Temple and Schur bounds for Ni₃Fe as a butterfly

Sites 1, 2, 3 are Ni²⁺ (s = 1); site 4 is Fe³⁺ (s = 5/2). H = Σ J Sᵢ·Sⱼ over 5 bonds (model values, cm⁻¹):
J = 40 on 2–4
J = 35 on 1–4
J = 12 on 1–3, 2–3
J = −10 on 1–2
Bound E(S), the lowest energy of total spin S, and find the ground state's spin.

Bounds are rounded outwards (lower ones down, upper ones up), and the terms of Schur's sum are rounded up. Errors and differences come from the printed numbers.

With S(…) summing spins, H is H₀ = −10 S₁·S₂ + 35 S(1,2)·S₄ plus V = 12 S₁·S₃ + 12 S₂·S₃ + 5 S₂·S₄. If S(1,2) and S(1,2,4) have spins a and b, H₀ has Kambe's levels ε = −22.5 a(a+1) + 17.5 b(b+1) − 133.125. Piece by piece,
  12 S₃·S(1,2) ≥ −12×1×(2 + 1) = −36
  5 S₂·S₄ ≥ −5×1×(5/2 + 1) = −17.5
So V ≥ −36 − 17.5 = −53.5.

By Weyl, a sector's nth level is at least its nth ε − 53.5; ρ is this bound for n = 2. Its first Kambe state has ⟨H⟩ = η ≥ E, where each bond of V adds J × projection factors × the dot product of the groups it joins. V's squared elements w to other states follow from 6j symbols, and only nonzero ones are listed. Temple gives E ≥ η − Σw/(ρ − η) if η < ρ. The Schur complement gives E ≥ L if L < ρ and Σ w/(ε − 53.5 − L) ≤ η − L.

S = 3/2, 6 multiplets: (a, b) = (2, 1/2) at ε = −255, (2, 3/2) at −202.5, (2, 5/2) at −115, (1, 3/2) at −112.5, …
  η = −255 + 12×(−2/3)×(1/2) + 12×(−2/3)×(1/2) + 5×(1/2)×(−7) = −280.5, and ρ = −256.
  To (2, 3/2) at −202.5: w = (12 + 12)²×35/36 = 560
  Temple: E ≥ −280.5 − 560/24.5 ≥ −303.36.
  Schur: L = −294.9 works, as 560/38.9 ≤ 14.396 ≤ 14.4.

S = 1/2, 3 multiplets: (a, b) = (2, 1/2) at ε = −255, (2, 3/2) at −202.5, (1, 3/2) at −112.5.
  η = −255 + 12×(−2/3)×(−1) + 12×(−2/3)×(−1) + 5×(1/2)×(−7) = −256.5, and ρ = −256.
  To (2, 3/2) at −202.5: w = (12 + 12)²×7/18 = 224
  Temple: E ≥ −256.5 − 224/0.5 ≥ −704.50, worse than Weyl's −308.5.
  Schur: L = −271.22 works, as 224/15.22 ≤ 14.718 ≤ 14.72.

Diagonalization certifies −288.6669 ≤ E(3/2) ≤ −288.6668. Errors from that upper end, relative to η − E ≈ −280.5 + 288.6668 = 8.1668, with Schur and Ritz keeping the lowest Kambe states exactly:
  Weyl: ≥ −308.5 (243%)
  Temple: ≥ −303.36 (180%)
  1 state: ≥ −294.9 (76%), ≤ −280.5 (100%)
  2 states: ≥ −288.732 (0.80%), ≤ −288.43 (2.9%)
  3 states: ≥ −288.6748 (0.098%), ≤ −288.645 (0.27%)
  5 states: ≥ −288.6669 (<0.01%), ≤ −288.6668 (<0.01%)
Second-order perturbation theory, −280.5 − 560/52.5 ≈ −291.17, is too low by 31% of η − E.

For other spins Weyl gives E(5/2) ≥ −256 from (2, 3/2), E(7/2) ≥ −168.5 from (2, 5/2), E(9/2) ≥ −46 from (2, 7/2), and no less for the rest. So S = 3/2 is lowest, by between −271.22 + 288.6668 = 17.4468 and −256.5 + 288.6669 = 32.1669 cm⁻¹.